The order of the low levels of LiH₅⁶⁺ (centred pentagon, R = 1.5 bohr)

Two electrons move in the continuum around fixed nuclei: Li, H(2), H(3), H(4) and H(5) go round a regular pentagon, at a distance R from H(1) at its centre, where R = 1.5. In atomic units Ĥ = h₁ + h₂ + 1/r₁₂, with h = −∇²/2 − 1/r_H(1) − 3/r_Li − 1/r_H(2) − 1/r_H(3) − 1/r_H(4) − 1/r_H(5). Energies omit the nuclear repulsion, 4·1/1.5 + 3/1.5 + 3·1/1.7633 + 2·3/1.7633 + 3·1/2.8532 + 2·3/2.8532 ≈ 12.925. The point group is C2v, with H(1) at (0, 0, −0.38), Li at (0, 0, 1.13), H(2) at (0, 1.43, 0.09) and H(3) at (0, 0.88, −1.59) and the others placed by symmetry. Levels are numbered 1¹A₁, 2¹A₁, … in each sector. How much of their order can be proved?

Bounds are rounded outwards (lower ones down, upper ones up). Gaps come from the printed numbers.

The states of h below −1.5 are counted by the eigenvalues above 1 of its Birman–Schwinger kernel. Expanding that in 1710 Sturmians, with a bound on the rest, shows that eigenvalue number 28 is at most 0.989, so there are only 27: 12×a₁ + 6×b₂ + 6×b₁ + 3×a₂. Gaussian orbitals |i⟩ approximate those, and 2×b₂ + 4×a₁ + 2×b₁ more allow for correlation. Bounds on their residuals prove h ≥ Σ eᵢ|i⟩⟨i| − 1.5(1 − P), where P projects on all 35. These are the main ones used below, with their radius about the centre of charge, their mean inverse distance from each kind of centre (which shows where they sit) and their e:

orbital | √⟨r²⟩ | ⟨1/r_H(1)⟩ | ⟨1/r_Li⟩ | ⟨1/r_H(2)⟩ | ⟨1/r_H(3)⟩ | e
1a₁ | 1.21 | 0.71 | 2.95 | 0.58 | 0.36 | −7.046
2a₁ | 1.16 | 1.39 | 0.79 | 0.69 | 0.65 | −4.765
1b₂ | 1.53 | 0.74 | 0.69 | 0.87 | 0.49 | −4.029
3a₁ | 1.76 | 0.75 | 0.62 | 0.58 | 0.85 | −3.507
1b₁ | 1.6 | 0.71 | 0.80 | 0.55 | 0.42 | −3.485
4a₁ | 1.9 | 0.77 | 0.65 | 0.72 | 0.44 | −3.210
2b₂ | 1.9 | 0.62 | 0.60 | 0.54 | 0.73 | −3.101
5a₁ | 2.2 | 0.55 | 0.76 | 0.52 | 0.37 | −2.733
2b₁ | 2.0 | 0.62 | 0.60 | 0.46 | 0.50 | −2.685
1a₂ | 2.1 | 0.54 | 0.50 | 0.54 | 0.41 | −2.488

Without repulsion a configuration has its bare energy, the sum of its e. A state with an electron outside P is only known to lie above −7.046 − 1.5 = −8.546, a ceiling on every bound from these orbitals. Bazley's projection restores part of the repulsion: by Cauchy–Schwarz, 1/r₁₂ is at least the operator that is (Q r₁₂ Q)⁻¹ on a set Q of configurations and 0 elsewhere, so that replacement lowers every level. Here Q holds all 1225 products, and the true Ĥ in the same space gives upper bounds (46 s). Each gap is relative to the level's distance below the one-electron ion at −7.039.

level | leading configuration (uncertified) | its bare energy | lower | upper | gap
1¹A₁ | (1a₁)² 94% | −7.046 − 7.046 = −14.092 | −12.565 | −12.410 | 2.9%
1³A₁ | 1a₁ 2a₁ 98% | −7.046 − 4.765 = −11.811 | −11.202 | −11.182 | 0.48%
2¹A₁ | 1a₁ 2a₁ 90% | −7.046 − 4.765 = −11.811 | −11.094 | −11.039 | 1.4%
1³B₂ | 1a₁ 1b₂ 97% | −7.046 − 4.029 = −11.075 | −10.476 | −10.449 | 0.79%
1¹B₂ | 1a₁ 1b₂ 94% | −7.046 − 4.029 = −11.075 | −10.445 | −10.408 | 1.1%
2³A₁ | 1a₁ 3a₁ 96% | −7.046 − 3.507 = −10.553 | −10.053 | −10.031 | 0.74%
3¹A₁ | 1a₁ 3a₁ 90% | −7.046 − 3.507 = −10.553 | −9.989 | −9.936 | 1.8%
1³B₁ | 1a₁ 1b₁ 94% | −7.046 − 3.485 = −10.531 | −9.873 | −9.854 | 0.67%
1¹B₁ | 1a₁ 1b₁ 90% | −7.046 − 3.485 = −10.531 | −9.827 | −9.796 | 1.1%
3³A₁ | 1a₁ 4a₁ 95% | −7.046 − 3.210 = −10.256 | −9.700 | −9.673 | 1.0%
4¹A₁ | 1a₁ 4a₁ 92% | −7.046 − 3.210 = −10.256 | −9.676 | −9.643 | 1.3%
2³B₂ | 1a₁ 2b₂ 92% | −7.046 − 3.101 = −10.147 | −9.638 | −9.615 | 0.89%
2¹B₂ | 1a₁ 2b₂ 87% | −7.046 − 3.101 = −10.147 | −9.607 | −9.571 | 1.4%
2³B₁ | 1a₁ 2b₁ 91% | −7.046 − 2.685 = −9.731 | −9.208 | −9.185 | 1.1%
4³A₁ | 1a₁ 5a₁ 91% | −7.046 − 2.733 = −9.779 | −9.202 | −9.177 | 1.2%
2¹B₁ | 1a₁ 2b₁ 84% | −7.046 − 2.685 = −9.731 | −9.171 | −9.133 | 1.8%
5¹A₁ | 1a₁ 5a₁ 76% | −7.046 − 2.733 = −9.779 | −9.153 | −9.107 | 2.2%
1³A₂ | 1a₁ 1a₂ 96% | −7.046 − 2.488 = −9.534 | −9.076 | −9.049 | 1.3%
1¹A₂ | 1a₁ 1a₂ 96% | −7.046 − 2.488 = −9.534 | −9.074 | −9.046 | 1.4%

The same calculation puts every other level at −9.018 or above, so exactly 10·1 + 9·3 = 37 states lie lower, counting each level's spin and spatial degeneracy. The proved order is 1¹A₁ < 1³A₁ < 2¹A₁ < 1³B₂ < 1¹B₂ < 2³A₁ < 3¹A₁ < 1³B₁ < 1¹B₁ < {3³A₁, 4¹A₁} < 2³B₂ < 2¹B₂ < {2³B₁, 4³A₁} < {2¹B₁, 5¹A₁} < {1³A₂, 1¹A₂}, with overlapping enclosures in braces. Repulsion puts 2³B₁ below 5¹A₁, although 1a₁ 2b₁ starts 0.048 above 1a₁ 5a₁.

Separate Temple–Lehmann bounds with correlated Gaussians narrow 1¹A₁ to [−12.4220526, −12.4220093], 1³A₁ to [−11.183505, −11.183312], 2¹A₁ to [−11.04461, −11.04388] and 1³B₂ to [−10.452286, −10.451935].

Where one configuration makes up at least half of both a triplet and a singlet of the same symmetry, the best of these enclosures test Hund's rule. The means are those of the pure configuration in each spin:

configuration | levels | ⟨r₁₂⟩ | ⟨1/r₁₂⟩ | singlet − triplet | lower level
1a₁ 2a₁ | 1³A₁, 2¹A₁ | 1.78, 1.67 | 0.645, 0.803 | [0.138702, 0.139625] | triplet
1a₁ 1b₂ | 1³B₂, 1¹B₂ | 1.78, 1.71 | 0.649, 0.724 | [0.006935, 0.044286] | triplet
1a₁ 3a₁ | 2³A₁, 3¹A₁ | 2.35, 2.31 | 0.524, 0.617 | [0.042, 0.117] | triplet
1a₁ 1b₁ | 1³B₁, 1¹B₁ | 1.64, 1.54 | 0.722, 0.838 | [0.027, 0.077] | triplet
1a₁ 4a₁ | 3³A₁, 4¹A₁ | 1.96, 1.92 | 0.603, 0.670 | [−0.003, 0.057] | undecided
1a₁ 2b₂ | 2³B₂, 2¹B₂ | 2.27, 2.22 | 0.552, 0.622 | [0.008, 0.067] | triplet
1a₁ 2b₁ | 2³B₁, 2¹B₁ | 2.24, 2.21 | 0.554, 0.613 | [0.014, 0.075] | triplet
1a₁ 5a₁ | 4³A₁, 5¹A₁ | 1.93, 1.90 | 0.619, 0.723 | [0.024, 0.095] | triplet
1a₁ 1a₂ | 1³A₂, 1¹A₂ | 2.27, 2.27 | 0.500, 0.507 | [−0.025, 0.030] | undecided